# Selected configuration interaction with a rigorous bound on everything left out: 6 electrons in 5 orbitals of morpholine

Morpholine (C₄H₉NO, SMILES C1COCCN1, with its heavy atoms numbered from the left). Bond lengths in Å: C4–C5 1.53; C5–H14 1.09. We keep 6 electrons in 5 localized RHF/6-31G orbitals, and freeze the other 42. Filled in the mean field: 1 = σ(C4–C5), 2 = σ(C5–H14), 3 = p(O). Empty: 4 = σ*(C4–C5), 5 = σ*(C5–H14). The exchange integrals (pq|pq) listed below are rounded up, to keep the repulsion positive.

H = Σ h_pq E_pq + ½ Σ (pq|rs) (E_pq E_rs − δ_qr E_ps), where E_pq = a†_p↑ a_q↑ + a†_p↓ a_q↓. It is defined by these rounded integrals, in units of 5 millihartree, with h_pq = h_qp and (pq|rs) = (qp|rs) = (rs|pq). Any others are zero.
h11 = −557, h22 = −502, h33 = −434, h44 = −372, h55 = −329, h12 = −25, h13 = 7, h14 = 18, h15 = −5, h23 = −4, h24 = 15, h25 = −45, h34 = 4, h45 = 7
(11|11) = 139, (11|22) = 81, (11|33) = 56, (11|44) = 125, (11|55) = 82, (22|22) = 137, (22|33) = 35, (22|44) = 83, (22|55) = 128, (33|33) = 151, (33|44) = 57, (33|55) = 36, (44|44) = 122, (44|55) = 84, (55|55) = 128
(12|12) = 4, (13|13) = 1, (14|14) = 31, (15|15) = 4, (23|23) = 1, (24|24) = 5, (25|25) = 32, (34|34) = 2, (35|35) = 1, (45|45) = 5
(11|12) = 3, (11|13) = 1, (11|14) = 1, (11|23) = 1, (11|24) = −6, (11|25) = 19, (11|34) = −4, (11|35) = 1, (11|45) = −2, (22|12) = 4, (22|13) = 2, (22|14) = −19, (22|15) = 5, (22|23) = −1, (22|24) = −2, (22|34) = −3, (22|35) = 2, (22|45) = −2, (33|12) = −1, (33|13) = −1, (33|14) = 8, (33|15) = −2, (33|23) = 1, (33|24) = −2, (33|25) = 5, (33|34) = 9, (33|35) = −4, (44|12) = 2, (44|13) = 1, (44|23) = 1, (44|24) = −5, (44|25) = 20, (44|34) = −4, (55|12) = 3, (55|13) = 2, (55|14) = −21, (55|15) = 4, (55|23) = −1, (55|24) = −1, (55|25) = −2, (55|34) = −3, (55|35) = 2, (55|45) = −1
(12|14) = −2, (12|15) = 3, (12|24) = −3, (12|25) = 2, (12|45) = −3, (13|14) = −2, (13|25) = 1, (14|15) = −1, (14|24) = −1, (14|25) = −8, (14|34) = 1, (14|45) = −1, (15|24) = −3, (15|25) = −1, (15|45) = −4, (23|25) = 1, (24|25) = −1, (24|45) = 4, (25|34) = −1, (25|35) = −1, (25|45) = 1

Proved bounds are rounded outwards, and the gaps between them come from the printed numbers. Means, estimates and other approximate numbers below are rounded one at a time, so a list of them can miss its exact total in the last digit, and one that shows as zero may just be small.

Let E be the lowest energy of 6 electrons with total spin 0. Diagonalizing H among a few configurations gives an upper bound, and second-order perturbation theory estimates what the others add. The aim is to turn that estimate into a lower bound, without using any matrix element between two of the others. Write n1 = E_11, T12 = E_12 + E_21 and so on.

## A cheap bound that depends only on the occupations

Let δn = n − (2, 2, 2, 0, 0), and let X_pq be δn_p for p = q and T_pq for p < q. Let W = ½ Σ (pq|rs) X_pq X_rs, summed over p ≤ q and r ≤ s. Then H − W is a one-electron operator, which is h plus the mean field's Hartree potential, less its Hartree energy and the self-interaction ½ Σ (pr|rq) E_pq:
H − W = −1958 − 94.5 δn1 − 85.5 δn2 − 28 δn3 + 75.5 δn4 + 78 δn5 − 15.5 T12 + 10.5 T13 + T14 − 1.5 T15 − 1.5 T23 − T24 + 0.5 T25 + 6.5 T34 − 1.5 T35 + 0.5 T45
Completing the square on each T in W leaves a screened repulsion between the δn alone. Rounded, with its diagonal lowered until an exact Cholesky factorization shows that W − W′ is a sum of squares, it is
W′ = 53.5 δn1² + 52 δn2² + 42 δn3² + 44.5 δn4² + 48 δn5² + 77 δn1 δn2 + 70 δn1 δn3 + 98 δn1 δn4 + 80 δn1 δn5 + 66 δn2 δn3 + 74 δn2 δn4 + 97 δn2 δn5 + 70 δn3 δn4 + 67 δn3 δn5 + 78 δn4 δn5
Squaring a_p ± a_q and its adjoint shows that ±T_pq is at most n_p + n_q, at most 4 − n_p − n_q, and so at most 2. Bound each T in H − W by the first of these if the mean field puts fewer than two electrons in p and q, by the second if it puts more, and otherwise by 2. Then H ≥ M, where
M = −1982 − 68.5 δn1 − 68.5 δn2 − 16 δn3 + 75 δn4 + 77.5 δn5 + W′

From here on, write the occupations in a row, and measure energies from that of the mean-field determinant 22200, which is −1883. M is −99 there, so it is a poor bound by itself. But it is positive for most occupations, and only one of the 45 ways to occupy the orbitals with this spin has M ≤ 0:
22200: −99

## Completing the square on the coupling

Let P project on some chosen occupations, with all their spin couplings, and Q on the rest. Take an energy L below the M of all the rest, and let D = Q (M − L) Q and C = Q H P. Then
H − L = (D + C)† D⁻¹ (D + C) + Q (H − M) Q + [P (H − L) P − C† D⁻¹ C].
The first two terms are nonnegative, so E ≥ L whenever the small matrix in brackets is. That matrix is second-order perturbation theory, with M in its denominators in place of the true energies. In each round below, the matrix in brackets was checked to be positive in exact arithmetic, and the upper bound, which is the lowest eigenvalue of PHP rounded up, was checked too. We stop if the two bounds differ by less than 1 millihartree plus 12% of the upper bound's size. Start with P as the occupations just listed.

## Round 1

P has one state. The upper bound is 0.00, and the highest L that works is −11.01. The lowest eigenvector x of the matrix in brackets has its main weights of about 1.00 on 22200.
For the main occupations outside P, the table shows the length v of the part of Hx that has them, the mean energy H̄ of that part, and how much it lowers the energy of x in perturbation theory and in the bound. The table has up to ten of them, those for which its last column is largest.

| occupations | v | H̄ | M | v²/(H̄ − L) | v²/(M − L) |
| --- | --- | --- | --- | --- | --- |
| 22110 | 1.41 | 170.0 | 8.5 | 0.01 | 0.10 |
| 22101 | 1.41 | 195.0 | 17.5 | 0.01 | 0.07 |
| 22020 | 2.00 | 495.0 | 149 | 0.01 | 0.02 |
| 21210 | 1.41 | 185.0 | 67 | 0.01 | 0.03 |
| 20220 | 5.00 | 453.0 | 278 | 0.05 | 0.09 |
| 20202 | 32.00 | 345.0 | 205 | 2.88 | 4.74 |
| 12201 | 1.41 | 201.0 | 68.5 | 0.01 | 0.03 |
| 11211 | 14.00 | 391.1 | 194.5 | 0.49 | 0.95 |
| 02220 | 31.00 | 361.0 | 188 | 2.58 | 4.83 |
| 02202 | 4.00 | 497.0 | 279 | 0.03 | 0.06 |

Summed over everything outside P, with unrounded values, the energy of x is lowered by about 6.12 in perturbation theory and by 11.00 in the bound.
In the table, the difference is largest for 20202, 11211 and 02220, so move those into P.

## Round 2

P has five states. The upper bound is −5.93, and the highest L that works is −6.60. The lowest eigenvector x of the matrix in brackets has its main weights of about 0.98 on 22200.

Summed over everything outside P, with unrounded values, the energy of x is lowered by about 0.28 in perturbation theory and by 0.66 in the bound.
The two bounds are now close, so stop here.

## Result

So −1889.60 ≤ E ≤ −1888.93 is proved for this Hamiltonian. The window is 0.67 wide (about 3.4 millihartree), against the 5.93 by which the upper bound lies below the mean-field determinant. Diagonalizing in floating point gives E ≈ −1889.22, which isn't part of the proof.

# The same method for 4 electrons in 5 orbitals of vinyllithium with its C2–H4 bond stretched to 1.45 Å

Vinyllithium (C₂H₃Li, SMILES [Li]C=C, with its heavy atoms numbered from the left), with its C2–H4 bond stretched from 1.09 to 1.45 Å. Bond lengths in Å: Li–C2 1.88. We keep 4 electrons in 5 localized RHF/6-31G orbitals, and freeze the other 14. Filled in the mean field: 1 = σ(C2–H4), 2 = σ(Li–C2). Empty: 3 = p(Li), 4 = σ*(Li–C2), 5 = σ*(C2–H4). The exchange integrals (pq|pq) listed below are rounded up, to keep the repulsion positive.

H = Σ h_pq E_pq + ½ Σ (pq|rs) (E_pq E_rs − δ_qr E_ps), where E_pq = a†_p↑ a_q↑ + a†_p↓ a_q↓. It is defined by these rounded integrals, in units of 5 millihartree, with h_pq = h_qp and (pq|rs) = (qp|rs) = (rs|pq). Any others are zero.
h11 = −343, h22 = −345, h33 = −132, h44 = −163, h55 = −260, h12 = −26, h14 = 9, h15 = −38, h24 = 47, h25 = −8, h45 = 8
(11|11) = 111, (11|22) = 73, (11|33) = 33, (11|44) = 49, (11|55) = 110, (22|22) = 119, (22|33) = 43, (22|44) = 67, (22|55) = 83, (33|33) = 43, (33|44) = 40, (33|55) = 34, (44|44) = 49, (44|55) = 53, (55|55) = 118
(12|12) = 4, (14|14) = 2, (15|15) = 32, (23|23) = 2, (24|24) = 12, (25|25) = 7, (34|34) = 6, (45|45) = 2
(11|12) = 5, (11|14) = −4, (11|15) = −3, (11|24) = −13, (11|25) = 7, (11|45) = 1, (22|12) = 3, (22|14) = −3, (22|15) = 23, (22|24) = −22, (22|25) = −3, (22|45) = 1, (33|14) = −1, (33|15) = 5, (33|24) = 1, (33|25) = −2, (44|12) = 1, (44|14) = −2, (44|15) = 9, (44|24) = −7, (44|25) = −1, (55|12) = 4, (55|14) = −4, (55|15) = 2, (55|24) = −17, (55|25) = 5, (55|45) = 2
(12|14) = −1, (12|15) = 2, (12|24) = −2, (12|25) = 4, (12|45) = −2, (14|24) = 1, (14|25) = −2, (14|45) = 1, (15|24) = −8, (15|25) = −1, (15|45) = −2, (23|34) = 2, (25|45) = −2

Let E be the lowest energy of 4 electrons with total spin 0.

## A cheap bound that depends only on the occupations

Let δn = n − (2, 2, 0, 0, 0), and let X_pq be δn_p for p = q and T_pq for p < q. Let W = ½ Σ (pq|rs) X_pq X_rs, summed over p ≤ q and r ≤ s. Then H − W is a one-electron operator, which is h plus the mean field's Hartree potential, less its Hartree energy and the self-interaction ½ Σ (pr|rq) E_pq:
H − W = −917 − 49.5 δn1 − 33 δn2 − 5.5 δn3 + 33.5 δn4 + 46.5 δn5 − 14 T12 − 8 T24 − 2 T25 + 11 T45
Completing the square on each T in W leaves a screened repulsion between the δn alone. Rounded, with its diagonal lowered until an exact Cholesky factorization shows that W − W′ is a sum of squares, it is
W′ = 38 δn1² + 29.5 δn2² + 16 δn3² + 19 δn4² + 37 δn5² + 45 δn1 δn2 + 32 δn1 δn3 + 39 δn1 δn4 + 73 δn1 δn5 + 31 δn2 δn3 + 44 δn2 δn4 + 45 δn2 δn5 + 33 δn3 δn4 + 32 δn3 δn5 + 39 δn4 δn5
Squaring a_p ± a_q and its adjoint shows that ±T_pq is at most n_p + n_q, at most 4 − n_p − n_q, and so at most 2. Bound each T in H − W by the first of these if the mean field puts fewer than two electrons in p and q, by the second if it puts more, and otherwise by 2. Then H ≥ M, where
M = −937 − 35.5 δn1 − 19 δn2 − 5.5 δn3 + 22.5 δn4 + 35.5 δn5 + W′

From here on, write the occupations in a row, and measure energies from that of the mean-field determinant 22000, which is −862. M is −75 there, so it is a poor bound by itself. But it is positive for most occupations, and only five of the 45 ways to occupy the orbitals with this spin have M ≤ 0:
22000: −75, 21100: −47, 21010: −29, 12100: −23, 12001: −2

## Completing the square on the coupling

In each round below, the matrix in brackets was checked to be positive in exact arithmetic, and the upper bound, which is the lowest eigenvalue of PHP rounded up, was checked too. Start with P as the occupations just listed.

## Round 1

P has five states. The upper bound is −0.01, and the highest L that works is −20.27. The lowest eigenvector x of the matrix in brackets has its main weights of about 0.96 on 22000 and 0.03 on 21010.

| occupations | v | H̄ | M | v²/(H̄ − L) | v²/(M − L) |
| --- | --- | --- | --- | --- | --- |
| 21001 | 4.22 | 102.0 | 1 | 0.15 | 0.84 |
| 20200 | 2.49 | 198.0 | 10 | 0.03 | 0.20 |
| 20020 | 15.70 | 202.0 | 26 | 1.11 | 5.33 |
| 20002 | 5.97 | 261.0 | 120 | 0.13 | 0.25 |
| 12010 | 5.64 | 100.0 | 1 | 0.26 | 1.50 |
| 11020 | 2.13 | 192.0 | 47 | 0.02 | 0.07 |
| 11011 | 17.57 | 217.2 | 44 | 1.30 | 4.80 |
| 02020 | 2.32 | 258.0 | 113 | 0.02 | 0.04 |
| 02002 | 31.93 | 207.0 | 75 | 4.49 | 10.70 |
| 01012 | 5.02 | 294.0 | 121 | 0.08 | 0.18 |

Summed over everything outside P, with unrounded values, the energy of x is lowered by about 7.61 in perturbation theory and by 23.98 in the bound.
In the table, the difference is largest for 20020, 11011 and 02002, so move those into P.

## Round 2

P has nine states. The upper bound is −6.19, and the highest L that works is −9.89. The lowest eigenvector x of the matrix in brackets has its main weights of about 0.88 on 22000, 0.06 on 21010, 0.02 on 12001 and 0.03 on 02002.

| occupations | v | H̄ | M | v²/(H̄ − L) | v²/(M − L) |
| --- | --- | --- | --- | --- | --- |
| 21001 | 6.11 | 102.0 | 1 | 0.33 | 3.43 |
| 20200 | 2.21 | 198.0 | 10 | 0.02 | 0.25 |
| 20002 | 4.61 | 261.0 | 120 | 0.08 | 0.16 |
| 12010 | 8.06 | 100.0 | 1 | 0.59 | 5.97 |
| 11002 | 5.14 | 196.0 | 75 | 0.13 | 0.31 |
| 10021 | 1.28 | 324.0 | 99 | 0.00 | 0.02 |
| 02020 | 2.10 | 258.0 | 113 | 0.02 | 0.04 |
| 02011 | 2.72 | 204.0 | 77 | 0.03 | 0.09 |
| 01012 | 7.20 | 294.0 | 121 | 0.17 | 0.40 |
| 00022 | 4.94 | 391.0 | 176 | 0.06 | 0.13 |

Summed over everything outside P, with unrounded values, the energy of x is lowered by about 1.45 in perturbation theory and by 10.80 in the bound.
In the table, the difference is largest for 21001 and 12010, so move those into P.

## Round 3

P has eleven states. The upper bound is −6.28, and the highest L that works is −7.13. The lowest eigenvector x of the matrix in brackets has its main weights of about 0.97 on 22000 and 0.02 on 02002.

Summed over everything outside P, with unrounded values, the energy of x is lowered by about 0.33 in perturbation theory and by 0.88 in the bound.
The two bounds are now close, so stop here.

## Result

So −869.13 ≤ E ≤ −868.28 is proved for this Hamiltonian. The window is 0.85 wide (about 4.3 millihartree), against the 6.28 by which the upper bound lies below the mean-field determinant. Diagonalizing in floating point gives E ≈ −868.60, which isn't part of the proof.

# The same method for 4 electrons in 5 orbitals of vinyllithium with its C2–H4 bond stretched to 1.70 Å

Vinyllithium (C₂H₃Li, SMILES [Li]C=C, with its heavy atoms numbered from the left), with its C2–H4 bond stretched from 1.09 to 1.70 Å. Bond lengths in Å: Li–C2 1.88. We keep 4 electrons in 5 localized RHF/6-31G orbitals, and freeze the other 14. Filled in the mean field: 1 = σ(C2–H4), 2 = σ(Li–C2). Empty: 3 = p(Li), 4 = σ*(Li–C2), 5 = σ*(C2–H4). The exchange integrals (pq|pq) listed below are rounded up, to keep the repulsion positive.

H = Σ h_pq E_pq + ½ Σ (pq|rs) (E_pq E_rs − δ_qr E_ps), where E_pq = a†_p↑ a_q↑ + a†_p↓ a_q↓. It is defined by these rounded integrals, in millihartree, with h_pq = h_qp and (pq|rs) = (qp|rs) = (rs|pq). Any others are zero.
h11 = −1536, h22 = −1712, h33 = −648, h44 = −789, h55 = −1305, h12 = −113, h14 = 39, h15 = −191, h24 = 217, h25 = −41, h45 = 38
(11|11) = 498, (11|22) = 343, (11|33) = 157, (11|44) = 231, (11|55) = 499, (22|22) = 604, (22|33) = 216, (22|44) = 332, (22|55) = 420, (33|33) = 213, (33|44) = 198, (33|55) = 170, (44|44) = 244, (44|55) = 260, (55|55) = 553
(12|12) = 21, (13|13) = 1, (14|14) = 6, (15|15) = 156, (23|23) = 6, (24|24) = 59, (25|25) = 37, (34|34) = 28, (35|35) = 2, (45|45) = 10
(11|12) = 27, (11|14) = −18, (11|15) = −26, (11|24) = −55, (11|25) = 33, (11|45) = 6, (22|12) = 8, (22|14) = −14, (22|15) = 121, (22|24) = −113, (22|25) = −15, (33|12) = −4, (33|14) = −5, (33|15) = 27, (33|24) = 4, (33|25) = −9, (33|45) = −1, (44|12) = 2, (44|14) = −7, (44|15) = 49, (44|24) = −31, (44|25) = −7, (55|12) = 23, (55|14) = −20, (55|15) = 24, (55|24) = −84, (55|25) = 25, (55|45) = 7
(12|14) = −6, (12|15) = 10, (12|24) = −7, (12|25) = 25, (12|45) = −9, (13|23) = −1, (13|34) = −2, (13|35) = 1, (14|15) = 1, (14|24) = 2, (14|25) = −8, (14|45) = 4, (15|24) = −38, (15|25) = −3, (15|45) = −12, (23|34) = 9, (24|25) = −2, (24|45) = −2, (25|45) = −13, (34|35) = −1

Let E be the lowest energy of 4 electrons with total spin 0.

## A cheap bound that depends only on the occupations

Let δn = n − (2, 2, 0, 0, 0), and let X_pq be δn_p for p = q and T_pq for p < q. Let W = ½ Σ (pq|rs) X_pq X_rs, summed over p ≤ q and r ≤ s. Then H − W is a one-electron operator, which is h plus the mean field's Hartree potential, less its Hartree energy and the self-interaction ½ Σ (pr|rq) E_pq:
H − W = −4329 − 195 δn1 − 181.5 δn2 − 27 δn3 + 163.5 δn4 + 154 δn5 − 59.5 T12 − 2 T14 − 15 T15 − 42 T24 − 14 T25 + 47.5 T45
Completing the square on each T in W leaves a screened repulsion between the δn alone. Rounded, with its diagonal lowered until an exact Cholesky factorization shows that W − W′ is a sum of squares, it is
W′ = 166 δn1² + 153 δn2² + 94.5 δn3² + 101 δn4² + 159 δn5² + 244 δn1 δn2 + 159 δn1 δn3 + 197 δn1 δn4 + 317 δn1 δn5 + 184 δn2 δn3 + 231 δn2 δn4 + 243 δn2 δn5 + 177 δn3 δn4 + 158 δn3 δn5 + 196 δn4 δn5
Squaring a_p ± a_q and its adjoint shows that ±T_pq is at most n_p + n_q, at most 4 − n_p − n_q, and so at most 2. Bound each T in H − W by the first of these if the mean field puts fewer than two electrons in p and q, by the second if it puts more, and otherwise by 2. Then H ≥ M, where
M = −4475 − 135.5 δn1 − 122 δn2 − 27 δn3 + 116 δn4 + 106.5 δn5 + W′

From here on, write the occupations in a row, and measure energies from that of the mean-field determinant 22000, which is −4064. M is −411 there, so it is a poor bound by itself. But it is positive for most occupations, and only eight of the 45 ways to occupy the orbitals with this spin have M ≤ 0:
22000: −411, 21100: −252.5, 21010: −150, 21001: −113.5, 12100: −201, 12010: −89.5, 12001: −161, 11101: −2.5

## Completing the square on the coupling

In each round below, the matrix in brackets was checked to be positive in exact arithmetic, and the upper bound, which is the lowest eigenvalue of PHP rounded up, was checked too. Start with P as the occupations just listed.

## Round 1

P has nine states. The upper bound is 0.0, and the highest L that works is −143.7. The lowest eigenvector x of the matrix in brackets has its main weights of about 0.98 on 22000.

| occupations | v | H̄ | M | v²/(H̄ − L) | v²/(M − L) |
| --- | --- | --- | --- | --- | --- |
| 20200 | 7.4 | 1033 | 33 | 0.0 | 0.3 |
| 20020 | 70.9 | 1068 | 157 | 4.1 | 16.7 |
| 20002 | 29.7 | 1117 | 322 | 0.7 | 1.9 |
| 11020 | 2.8 | 907 | 189.5 | 0.0 | 0.0 |
| 11011 | 82.3 | 969 | 100 | 6.1 | 27.8 |
| 11002 | 3.9 | 768 | 138.5 | 0.0 | 0.1 |
| 02020 | 6.8 | 1120 | 372 | 0.0 | 0.1 |
| 02011 | 4.5 | 828 | 174.5 | 0.0 | 0.1 |
| 02002 | 162.1 | 793 | 105 | 28.1 | 105.7 |
| 01012 | 10.7 | 1210 | 366 | 0.1 | 0.2 |

Summed over everything outside P, with unrounded values, the energy of x is lowered by about 39.2 in perturbation theory and by 152.8 in the bound.
In the table, the difference is largest for 11011 and 02002, so move those into P.

## Round 2

P has twelve states. The upper bound is −33.5, and the highest L that works is −57.4. The lowest eigenvector x of the matrix in brackets has its main weights of about 0.95 on 22000 and 0.04 on 02002.

| occupations | v | H̄ | M | v²/(H̄ − L) | v²/(M − L) |
| --- | --- | --- | --- | --- | --- |
| 20200 | 7.1 | 1033 | 33 | 0.0 | 0.6 |
| 20020 | 66.5 | 1068 | 157 | 3.9 | 20.6 |
| 20002 | 30.6 | 1117 | 322 | 0.8 | 2.5 |
| 11200 | 1.8 | 836 | 47.5 | 0.0 | 0.0 |
| 11020 | 6.1 | 907 | 189.5 | 0.0 | 0.2 |
| 11002 | 20.1 | 768 | 138.5 | 0.5 | 2.1 |
| 02020 | 5.2 | 1120 | 372 | 0.0 | 0.1 |
| 02011 | 9.9 | 828 | 174.5 | 0.1 | 0.4 |
| 01012 | 27.4 | 1210 | 366 | 0.6 | 1.8 |
| 00022 | 14.5 | 1693 | 673 | 0.1 | 0.3 |

Summed over everything outside P, with unrounded values, the energy of x is lowered by about 6.2 in perturbation theory and by 28.5 in the bound.
In the table, the difference is largest for 20020, so move that into P.

## Round 3

P has 13 states. The upper bound is −36.5, and the highest L that works is −43.5. The lowest eigenvector x of the matrix in brackets has its main weights of about 0.95 on 22000 and 0.04 on 02002.

| occupations | v | H̄ | M | v²/(H̄ − L) | v²/(M − L) |
| --- | --- | --- | --- | --- | --- |
| 20200 | 4.6 | 1033 | 33 | 0.0 | 0.3 |
| 20011 | 3.0 | 964 | 175.5 | 0.0 | 0.0 |
| 20002 | 32.0 | 1117 | 322 | 0.9 | 2.8 |
| 11200 | 1.6 | 836 | 47.5 | 0.0 | 0.0 |
| 11002 | 21.5 | 768 | 138.5 | 0.6 | 2.5 |
| 10021 | 14.0 | 1510 | 407 | 0.1 | 0.4 |
| 02020 | 3.6 | 1120 | 372 | 0.0 | 0.0 |
| 02011 | 9.8 | 828 | 174.5 | 0.1 | 0.4 |
| 01012 | 17.3 | 1210 | 366 | 0.2 | 0.7 |
| 00022 | 24.9 | 1693 | 673 | 0.4 | 0.9 |

Summed over everything outside P, with unrounded values, the energy of x is lowered by about 2.3 in perturbation theory and by 8.2 in the bound.
In the table, the difference is largest for 20002, 11002, 01012 and 00022, so move those into P.

## Round 4

P has 17 states. The upper bound is −38.1, and the highest L that works is −39.5. The lowest eigenvector x of the matrix in brackets has its main weights of about 0.95 on 22000 and 0.04 on 02002.

Summed over everything outside P, with unrounded values, the energy of x is lowered by about 0.3 in perturbation theory and by 1.4 in the bound.
The two bounds are now close, so stop here.

## Result

So −4103.5 ≤ E ≤ −4102.1 is proved for this Hamiltonian. The window is 1.4 millihartree wide, against the 38.1 by which the upper bound lies below the mean-field determinant. Diagonalizing in floating point gives E ≈ −4102.4, which isn't part of the proof.